The best order of 4 unequal ions in a linear harmonic trap

4 classical particles move on the x axis: 2 of kind A (charge q = 1, trap energy 2x²), 1 of kind B (charge q = 2, trap energy 0.5x²) and 1 of kind C (charge q = 3, trap energy 1.5x²). A pair at distance r adds qq′/r. Find the order in the ground state, and enclose its energy E₀.

Bounds, including the cost of other orders, are rounded outwards (lower ones down, upper ones up), and the closest rival's energy down and its slack up. Percentages come from the printed bounds.

Clusters first. Write each trap energy as kx²/2. The k total 12, so Lagrange's identity bounds the trap energy below by Σ_pairs kk′r²/24, and each pair can be minimized alone.
pair | number | energy | best r | minimum
AA | 1 | (2/3)r² + 1/r | 0.909 | 1.6510
AB | 2 | (1/6)r² + 2/r | 1.817 | 1.6510
AC | 2 | (1/2)r² + 3/r | 1.442 | 3.1201
BC | 1 | (1/8)r² + 6/r | 2.884 | 3.1201
So E₀ ≥ 14.31. The sum of a triple's three such pair energies has the minimum (certified as below) AAB 5.135 (×1), AAC 8.356 (×1), BAC 7.918 (×2). Each pair lies in 2 triples, and dividing the total by 2 gives E₀ ≥ 14.66.

In a fixed order each pair energy is convex in x′ − x, so it lies above its tangent at trial positions, a constant force qq′/r². The particles then decouple. With G the net force on one from the others, minimizing kx²/2 − Gx gives E ≥ E_trial − Σ (kx − G)²/(2k) for that whole order. Take BAAC at −2, −0.6, 0.1, 1.3. For each later particle, a row gives the distance, the pair energy and the force on that particle.
B₁ | 1.4, 1.429, 1.02 | 2.1, 0.952, 0.454 | 3.3, 1.818, 0.551
A₂ | 0.7, 1.429, 2.041 | 1.9, 1.579, 0.831
A₃ | 1.2, 2.5, 2.083
particle | G | kx | slack
B₁ | −2.025 | −2 | 0.000313
A₂ | −1.852 | −2.4 | 0.0375
A₃ | 0.412 | 0.4 | 1.80×10⁻⁵
C₄ | 3.465 | 3.9 | 0.0315
The rows' pair energies sum to 4.199 + 3.008 + 2.5, and the trap adds 5.275. The minimum for BAAC is therefore in [14.912, 14.982].

trial for BAAC | lower | upper | gap/E₀
equal spacing 1.1 from −1.95, matched to the equilibrium | 13.2 | 15.8 | 17%
equilibrium rounded to 0.1 | 14.912 | 14.982 | 0.47%
equilibrium rounded to 0.01 | 14.95876 | 14.95938 | 0.0041%
equilibrium rounded to 0.001 | 14.9592343 | 14.9592359 | 1.1×10⁻⁵%
Measured from the final upper bound, the cluster bounds leave 4.3% and 2.0%.

The closest rival, AACB, taken at −0.9, −0.3, 0.7, 2.5, has the unbalanced forces −0.523, 0.723, 0.22, −0.22, so it can't go below its energy less its slack, 16.837 − 0.132 = 16.705. Certifying all 6 orders (up to reflection) at their equilibria, in interval arithmetic, took under 0.01 s.
rank | order | spacings | E, at least
1 | BAAC | 1.44, 0.66, 1.15 | 14.9592355
2 | AACB | 0.65, 0.99, 1.73 | 16.81
3 | ACAB | 0.88, 0.93, 1.46 | 17.53
4 | ABAC | 0.70, 0.81, 1.14 | 19.17
5 | AABC | 0.63, 0.78, 1.25 | 19.46
6 | ABCA | 0.67, 1.13, 0.83 | 22.42
The first equilibrium's energy is at most 14.9592356. So 14.9592355 ≤ E₀ ≤ 14.9592356, and the ground state is BAAC. Any inequivalent order costs at least 1.8 more, about 12% of E₀.